Boundary terms in a cluster bound for the two-orbital Kanamori model on the anisotropic triangular lattice at n = 8/3

Spin-½ electrons move on an infinite two-dimensional lattice. Each site i also has a second orbital, labelled i′. The bond vectors, in the lattice basis, are of two types:
  α (sides): (1,0), (0,1), with t = 1, t′ = 1
  β (one diagonal): (1,1), with t = 0.5, t′ = 0.5
Each site has six bonds.

  H = Σ_bonds [−t T_ij − t′ T_i′j′] + Σ_sites [U d_i + U₂ d_i′ + ε′ n_i′ + U′ n_i n_i′ − J_H(2 S_i·S_i′ + (1/2) n_i n_i′ − P_ii′)],

with T_ij = Σ_σ (c†_iσ c_jσ + h.c.), n_i = n_i↑ + n_i↓, d_i = n_i↑ n_i↓, S_i the spin at i and P_ij = c†_i↑ c†_i↓ c_j↓ c_j↑ + h.c. Here U = 4, U₂ = 4, ε′ = 1, U′ = 3.2 and J_H = 0.4. There are n = 8/3 electrons per site, and e is the ground-state energy per site.

Take the cluster 00 01 11, with sites numbered 1 to 3 in that order. Sites are named by position, so 10 is the site at (1,0). Which equalities between the means of equivalent operators raise its lower bound on e most, starting from equal weights?

Bounds are rounded outwards (lower ones down, upper ones up). Gaps and percentages come from the printed numbers.

Averaging a ground state over the lattice's symmetries keeps its energy and gives equivalent terms equal means. So if a cluster operator h has the same total coefficient, for each type of term, as one cell of H − μ Σ (n_i + n_i′), then e − (8/3)μ = ⟨h⟩, which is at least the lowest level λ of h over all sectors of particle number and Sᶻ. Each bound has its own best μ, and a cluster's means refer to a mixture of the lowest states of h with the right density. The cluster has the bonds α 12 23, β 13. Equal weights give
  h = −(T_12 + T_1′2′ + T_23 + T_2′3′) − 0.5(T_13 + T_1′3′) + (4/3)(d_1 + d_1′ + d_2 + d_2′ + d_3 + d_3′) + (n_1 n_1′ + n_2 n_2′ + n_3 n_3′) − (4/15)(S_1·S_1′ + S_2·S_2′ + S_3·S_3′) + (2/15)(P_11′ + P_22′ + P_33′) + (1/3)(n_1′ + n_2′ + n_3′) − μ[(1/3)(n_1 + n_1′ + n_2 + n_2′ + n_3 + n_3′)],
and e ≥ 5.2962 at μ ≈ 10.00. The largest sector has 400 states. Some of the means that should agree are (uncertified)
  d_1 0.773, d_2 0.452;
  d_1′ 0.153, d_2′ 0.190;
  n_1 n_1′ 1.761, n_2 n_2′ 1.359;
  S_1·S_1′ 0.032, S_2·S_2′ −0.004;
  n_1′ 1.018, n_2′ 0.967;
  n_1 1.772, n_2 1.452.

Upper bounds come from trial states. Uncorrelated sites, filled at random so as to minimize just the on-site terms, have energy 8.6. A Hartree–Fock state in a doubled cell (local spins up to 0.34 per orbital, hardly any net spin) gives e ≤ 7.1153. Separate strips holding 11/15 of the bonds, in matrix-product states of bond dimension 50, give e ≤ 7.4025. A gap is the distance from a lower bound to 7.1153, relative to the energy 8.6 − 7.1153 = 1.4847 gained over the uncorrelated sites.

If operators F and G are equivalent in the lattice, a multiple of F − G may be added to h, and the best one forces ⟨F⟩ = ⟨G⟩. Below, operators are averaged over the permutations generated by (1 3). We write S_ij = ½ c†_i σ c_j + h.c. (σ being the Pauli matrices) and R_kij = c†_k↑ c†_k↓ (c_i↓ c_j↑ + c_j↓ c_i↑) + h.c. For the five types of operator whose means disagree most, among simple ones on up to three orbitals, imposing just the most violated relation gives
  n_1 T_1′2′ − n_2 T_1′2′, with mean 0.463: e ≥ 5.4091;
  d_1 T_1′2′ − d_2 T_1′2′, with mean 0.463: e ≥ 5.4005;
  n_1 n_1′ − n_2 n_2′, with mean 0.402: e ≥ 5.3460;
  n_1′ d_1 − n_2′ d_2, with mean 0.352: e ≥ 5.3919;
  n_2 d_1 − n_1 d_2, with mean 0.321: e ≥ 5.3747.
Each step below makes such trials and keeps the best, reoptimizing all coefficients. An arrow is a translation, and ~ another symmetry.
step | F | G | their sites | ⟨F⟩, ⟨G⟩ before | both after | lower bound | its rise as a share of the starting gap
1 | n_1 T_1′2′ | n_2 T_1′2′ | 00 01 ~ 01 00 | 2.420, 1.957 | 2.140 | 5.4091 | 6.2%
2 | n_1′ | n_2′ | 00 → 01 | 1.150, 0.921 | 1.030 | 5.4464 | 2.1%
3 | n_2 d_2′ | n_1 d_1′ | 01 → 00 | 0.336, 0.225 | 0.327 | 5.5015 | 3.0%
4 | n_1 n_2′ | n_1′ n_2 | 00 01 ~ 00 01 | 1.839, 1.663 | 1.683 | 5.5260 | 1.3%
5 | n_2′ d_2 | n_1′ d_1 | 01 → 00 | 0.624, 0.541 | 0.583 | 5.5448 | 1.0%
6 | S_2′·S_12 | S_1′·S_12 | 01 00 ~ 00 01 | −0.001, −0.074 | −0.017 | 5.5571 | 0.7%
7 | n_1 | n_2 | 00 → 01 | 1.634, 1.623 | 1.648 | 5.5623 | 0.3%
8 | n_1 S_1′·S_2′ | n_2 S_1′·S_2′ | 00 01 ~ 01 00 | −0.389, −0.398 | −0.398 | 5.5641 | 0.1%
9 | d_2′ T_12 | d_1′ T_12 | 01 00 ~ 00 01 | 0.128, 0.119 | 0.134 | 5.5651 | 0.1%
10 | P_22′ | P_11′ | 01 → 00 | −0.010, −0.031 | −0.019 | 5.5663 | 0.1%
11 | R_1′12 | R_2′12 | 00 01 ~ 01 00 | 0.014, 0.00001 | 0.003 | 5.5668 | 0.03%
12 | n_2 S_1·S_1′ | n_1 S_2·S_2′ | 01 00 ~ 00 01 | 0.030, 0.026 | 0.028 | 5.5670 | 0.01%

At step 4 the largest mismatch, 0.288 between n_1 n_1′ n_2′ and n_1′ n_2 n_2′, would have gained 0.0142, against 0.0245 for the one kept. Steps 1, 3, 4, 5, 6, 8, 9, 11 and 12 bring in operators that h did not contain. Rounded to three decimals, the final certificate, at μ = 10.058, adds to h
  0.45(n_1 T_1′2′ − n_2 T_1′2′) + 3.119(n_1′ − n_2′) + 1.222(n_2 d_2′ − n_1 d_1′) + 0.563(n_1 n_2′ − n_1′ n_2) + 1.037(n_2′ d_2 − n_1′ d_1) + 0.13(S_2′·S_12 − S_1′·S_12) + 1.2(n_1 − n_2) + 0.542(n_1 S_1′·S_2′ − n_2 S_1′·S_2′) + 0.557(d_2′ T_12 − d_1′ T_12) + 0.095(P_22′ − P_11′) + 0.07(R_1′12 − R_2′12) + 0.116(n_2 S_1·S_1′ − n_1 S_2·S_2′).
With 0, 1, 2, … electrons the lowest levels are about 0.00, −6.57, −12.09, −15.89, −19.29, −20.37, −21.04, −21.254, −21.254, −21.254, −21.206, −20.63, −18.23. The proved minimum gives e ≥ −21.2545 + 10.058 × 8/3 ≥ 5.5668. A separate certificate, not shown, has less rounded coefficients, and its own minimum over all particle numbers gives 5.5670.

Optimizing the weights of H's terms imposes 7 relations and gives 5.5622. Whole families (on any orbitals, primed or not), with X_ij = Σ_σ (c†_iσ c_jσ + h.c.) n_i,−σ and Y_ij = Σ_σ (c†_iσ c_jσ + h.c.)(n_i,−σ − n_j,−σ)², add to that:
family | more relations | lower bound | share of that gap closed
+ d_k T_ij | 6 | 5.5638 | 0.1%
+ n_k S_i·S_j | 6 | 5.5637 | 0.1%
+ d_k S_i·S_j | 6 | 5.5636 | 0.1%
+ n_i d_j | 6 | 5.5636 | 0.1%
+ n_k T_ij | 6 | 5.5630 | 0.1%
+ the families on up to two orbitals together | 21 | 5.5641 | 0.1%
+ the families on up to three orbitals together | 59 | 5.5681 | 0.4%
The single families' largest mismatches at the optimized weights are d_1 T_1′2′ 0.880 against d_2 T_1′2′ 0.869; n_1 S_1′·S_2 0.019 against n_2 S_1·S_2′ 0.009; d_1 S_1′·S_2 0.010 against d_2 S_1·S_2′ 0.004; n_2′ d_1 0.689 against n_1′ d_2 0.684; n_1 T_1′2′ 2.211 against n_2 T_1′2′ 2.201.
The families d_i d_j, n_i n_j, S_k·S_ij, R_kij, n_k n_i n_j, S_i·S_j, P_ij, X_ij, T_ij and Y_ij, with 29 relations in all, gain next to nothing alone and have no row. The last row took 6 s from a warm start, and the twelve chosen relations reach 99.6% of its gain over their starting point.

The gap 1.5472 of the best bound splits among the terms of H by the difference of their uncertified means:
term | coefficient per site | mean in the bound | in the best trial state | part of the gap
d_i | 4 | 0.64525 | 0.68910 | 0.1754
d_i′ | 4 | 0.19469 | 0.13636 | −0.2333
n_i n_i′ | 3 | 1.61453 | 1.67080 | 0.1688
T_ij on α bonds | −2 | 0.62963 | 0.48701 | 0.2852
T_i′j′ on α bonds | −2 | 1.32823 | 0.66056 | 1.3353
T_ij on β bonds | −0.5 | −0.47765 | −0.19849 | −0.1396
T_i′j′ on β bonds | −0.5 | −0.07341 | 0.01231 | −0.0429
Three smaller terms, not listed, make up −0.0019. These approximate parts add up to 1.5470.

Result: 5.5681 ≤ e ≤ 7.1153, a gap of 104%. The lower bound comes from adding the families on up to three orbitals together, by a separate certificate that is not shown.